Bounds from concavity in the t–Jz model on a chain with four-rings and three sites per cell at n = 2/3

Spin-½ electrons move on an infinite one-dimensional lattice with sites A, B and C in each cell, and the operators c are projected so that no site is doubly occupied. Each cell's bonds, with the far end's cell offset in brackets, are of three types:
  α: A–B, A–C
  β: A–A(1)
  γ: B–C(1)
Coordination numbers are 4 for A, and 2 for B and C.

  H = Σ_bonds [−t T_ij + Jz(Sᶻ_i Sᶻ_j − (1/4) n_i n_j)],

with T_ij = Σ_σ (c†_iσ c_jσ + h.c.), n_i = n_i↑ + n_i↓ and S_i the spin at i. Here t = 1 and Jz = 0.2. There are n = 2/3 electrons per site, or 2 per cell, with any magnetization, and e is the ground-state energy per site. What do energy bounds at other values of Jz prove about w = ⟨∂H/∂Jz⟩ per site, in any ground state at Jz = 0.2?

Bounds on e and w are rounded outwards (lower ones down, upper ones up). Gaps come from the printed numbers.

Here w = (2/3)⟨Sᶻ_i Sᶻ_j on α bonds⟩ − (1/6)⟨n_i n_j on α bonds⟩ + (1/3)⟨Sᶻ_i Sᶻ_j on β bonds⟩ − (1/12)⟨n_i n_j on β bonds⟩ + (1/3)⟨Sᶻ_i Sᶻ_j on γ bonds⟩ − (1/12)⟨n_i n_j on γ bonds⟩, averaged over equivalent terms. The ground state at Jz = 0.2 is a trial state at any other Jz, so e(Jz) ≤ e(0.2) + (Jz − 0.2)w. A lower bound at a larger Jz therefore limits w from below, and one at a smaller Jz from above.

Lower bounds come from Anderson's argument. In a symmetry-averaged state equivalent terms have equal means, so one cell of H − μ Σ n_i has the same mean as any cluster operator h with the same total coefficient for each type of term. That mean is at least the lowest level of h over all particle numbers. The equivalent sites are B ~ C. The coefficients are optimized on the sites A0 B0 C0 A1 C1, and then on A0 B0 A1 B1 C1 A2 B2 C2 A3, in 8 s a point. Sites are named by position, so B1 is site B of cell 1. Upper bounds are from matrix-product states of bond dimension up to 56. The gap between the two is given relative to the energy that the upper bound gains over uncorrelated sites, filled at random.

At Jz = 0.2, with sites numbered from 1 as listed, the coefficients on five sites, at μ = 1.02, round to
  h = −0.98 T_12 − 0.43 T_13 − 0.59 T_45 − T_14 − T_25 + 0.07 Sᶻ_1 Sᶻ_2 + 0.22 Sᶻ_1 Sᶻ_3 + 0.11 Sᶻ_4 Sᶻ_5 + 0.2 Sᶻ_1 Sᶻ_4 + 0.2 Sᶻ_2 Sᶻ_5 − 0.09 n_1 n_2 + 0.04 n_1 n_3 − 0.05 n_4 n_5 − 0.05 n_1 n_4 − 0.05 n_2 n_5 − 0.61 n_1 − 0.41 n_4 − 1.07 n_2 − 0.04 n_3 − 0.93 n_5.
With 0, 1, 2, … electrons the lowest levels are about 0.00, −2.63, −4.18, −4.334, −4.338, −3.46. The proved minimum gives e ≥ [−4.3380 + 1.02 × 2]/3 = −0.7660. A separate certificate, not shown, has less rounded coefficients, and its own minimum over all particle numbers gives −0.7651.

At Jz = 0.4, the coefficients on five sites, at μ = 0.89, round to
  h = −0.97 T_12 − 0.43 T_13 − 0.6 T_45 − T_14 − T_25 + 0.25 Sᶻ_1 Sᶻ_2 + 0.23 Sᶻ_1 Sᶻ_3 + 0.32 Sᶻ_4 Sᶻ_5 + 0.4 Sᶻ_1 Sᶻ_4 + 0.4 Sᶻ_2 Sᶻ_5 − 0.1 n_1 n_2 − 0.08 n_1 n_3 − 0.02 n_4 n_5 − 0.1 n_1 n_4 − 0.1 n_2 n_5 − 0.48 n_1 − 0.41 n_4 − 0.97 n_2 + 0.05 n_3 − 0.86 n_5.
The levels are about 0.00, −2.54, −4.05, −4.180, −4.183, −3.47. The proved minimum gives e ≥ [−4.1832 + 0.89 × 2]/3 ≥ −0.8011. A separate certificate with less rounded coefficients gives −0.8004.

The table's other lower bounds, including all those on 9 sites, come from separate certificates that are not shown. Unless stated otherwise, what follows uses the better lower bound in each row.
Jz | lower bound, 5 sites | lower bound, 9 sites | upper bound | uncorrelated sites | gap
0 | −0.7315 | −0.6643 | – | – | –
0.05 | −0.7393 | −0.6724 | – | – | –
0.1 | −0.7478 | −0.6813 | −0.6630 | −0.0148 | 2.8%
0.15 | −0.7564 | −0.6904 | – | – | –
0.2 | −0.7651 | −0.6996 | −0.6809 | −0.0296 | 2.9%
0.3 | −0.7826 | −0.7183 | – | – | –
0.4 | −0.8004 | −0.7373 | −0.7178 | −0.0593 | 3.0%
0.6 | −0.8367 | −0.7764 | – | – | –
0.8 | −0.8739 | −0.8165 | – | – | –

The chords from Jz = 0.2 are:
  to 0: w ≤ (−0.6809 + 0.6643)/0.2 ≤ −0.083
  to 0.05: w ≤ (−0.6809 + 0.6724)/0.15 ≤ −0.056
  to 0.1: w ≤ (−0.6809 + 0.6813)/0.1 ≤ 0.004
  to 0.15: w ≤ (−0.6809 + 0.6904)/0.05 ≤ 0.190
  to 0.3: w ≥ (−0.7183 + 0.6809)/0.1 ≥ −0.374
  to 0.4: w ≥ (−0.7373 + 0.6809)/0.2 ≥ −0.282
  to 0.6: w ≥ (−0.7764 + 0.6809)/0.4 ≥ −0.239
  to 0.8: w ≥ (−0.8165 + 0.6809)/0.6 ≥ −0.226
So −0.226 ≤ w ≤ −0.083, from Jz = 0.8 and 0. The trial state has −0.181 (uncertified). With five sites the range is −0.322 to 0.253. The short chord to 0.3 is not the best, and over so small a step the gap 0.0187 amounts to 0.19 in w.

At Jz = 0.1 the best chords go to 0.8 and 0: w ≥ (−0.8165 + 0.6630)/0.7 ≥ −0.220 and w ≤ (−0.6630 + 0.6643)/0.1 ≤ 0.013, against −0.177 in the trial state.
At Jz = 0.4 the best chords go to 0.8 and 0: w ≥ (−0.8165 + 0.7178)/0.4 ≥ −0.247 and w ≤ (−0.7178 + 0.6643)/0.4 ≤ −0.133, against −0.188 in the trial state.
These two ranges overlap, so they do not prove that w changes at all. Concavity also fills in the table: e(0.25) is at least the average of −0.6996 and −0.7183, so at least −0.7090, and at most −0.6809 + 0.05 × (−0.083) ≤ −0.6850.